The first heavy-hole miniband of a Ge/SiGe superlattice with four layers in 11.8 nm

At zero in-plane momentum, a heavy hole's envelope u(z) has H = −(d/dz) p (d/dz) + V, with p = (38.1/m) meV nm² for a relative mass m. These model layers repeat without end:

layer | material | d (nm) | V (meV) | m
1 | Si0.3Ge0.7 | 0.8 | 210 | 0.22
2 | Ge | 5 | 0 | 0.2
3 | Si0.3Ge0.7 | 2 | 210 | 0.22
4 | Ge | 4 | 0 | 0.2

Enclose miniband 1 for all Bloch vectors, in meV.

All bounds are rounded outwards (lower ones down, upper ones up). Widths, gaps and percentages come from the printed bounds.

A free (Neumann) cut lets u jump, so it can only lower the levels. A hard (Dirichlet) one forces u = 0, and can only raise them. Neither leaves any dependence on the Bloch vector. Cutting all four interfaces leaves boxes with levels V + p(jπ/d)², from j = 0 if free and j = 1 if hard. Here p ≈ 173.2, 190.5, 173.2, 190.5 and pπ²/d² ≈ 2671, 75.2, 427, 118. Rounded outwards, the free levels start 0, 0 and the hard ones 76, 118.

Cutting through the middles of layers 1 and 3 leaves two wells.

between layers | lowest free levels ≥ | lowest hard levels ≤
1 and 3 | 26.5, 115.0 | 48.7, 194.0
3 and 1 | 34.7 | 69.1

Sorted, these put miniband 1 in [26.5, 48.7] and miniband 2 above 34.7, which doesn't separate them.

Each level is certified by a count. A layer's solution with end values u and w gives ⟨H − E⟩ = a(u² + w²) − 2buw, where q = √(|E − V|/p), a = pq cot qd and b = pq/sin qd (hyperbolic if E < V). Adding these forms gives an exact Schur complement, a cyclic matrix in which neighbouring interfaces couple by −b (the last by +b if u is antiperiodic). So the levels below E number Σ ⌊qd/π⌋, over layers with E > V, plus that matrix's negative pivots (Wittrick–Williams).

By Floquet theory the bottom of miniband 1 is the first periodic level. At E = 29.4, with p and q unrounded in the later columns:

layer | E − V | q | qd | a | b
1 | −180.6 | 1.0212 | 0.817 | 262.62 | 194.15
2 | 29.4 | 0.3928 | 1.964 | −31.06 | 81.03
3 | −180.6 | 1.0212 | 2.042 | 182.91 | 46.67
4 | 29.4 | 0.3928 | 1.571 | −0.05 | 74.84

From the interface before layer 1, the diagonal is 262.57, 231.56, 151.85, 182.86 and the corner entry −74.84. These rounded entries have pivots 263, 88.0, 77.2, 3.3, of the same signs as the exact ones, so the count is 0 + 0 = 0 and the bottom is above 29.4.

The top of miniband 1 is the first antiperiodic level. At E = 33.2:

layer | E − V | q | qd | a | b
1 | −176.8 | 1.0104 | 0.808 | 261.69 | 194.58
2 | 33.2 | 0.4175 | 2.087 | −45.17 | 91.46
3 | −176.8 | 1.0104 | 2.021 | 181.24 | 47.22
4 | 33.2 | 0.4175 | 1.670 | −7.90 | 79.92

From the interface before layer 1, the diagonal is 253.79, 216.52, 136.07, 173.34 and the corner entry 79.92. These rounded entries have pivots 254, 67.3, 11.8, −17.1, of the same signs as the exact ones, so the count is 0 + 1 = 1 and the top is below 33.2.

Bisecting on the same count gives the levels for each choice of cut:

cut at | bottom ≥ | top ≤ | excess over the last row's width | time
every interface | 0 | 76 | 1971% | –
every barrier | 26.5 | 48.7 | 505% | 0.1 s
middle of layer 1 only | 27.8 | 44.3 | 350% | 61 ms on average
middle of layer 2 only | 27.6 | 46.6 | 418% | –
middle of layer 3 only | 29.32 | 33.42 | 12% | –
middle of layer 4 only | 27.78 | 36.04 | 125% | –
no cut | 29.47 | 33.14 | – | 55 ms

The free cut in layer 1 loses about 1.7 at the bottom. Adding γu² just after it and subtracting γu² just before it changes nothing in the uncut crystal, but makes the bound 28.92 at γ = 12, 29.47 at γ = 25 and 25.83 at γ = 50 meV nm. These γ are chosen from the uncut crystal's edge state, as about half, once and twice its p(du/dz)/u ≈ 25.0 there.

With no cut, the bottom is also at most 29.48 and the top at least 33.13, so the width lies in [3.65, 3.67]. Miniband 2 starts in [51.01, 51.02], so the gap above lies in [17.87, 17.89].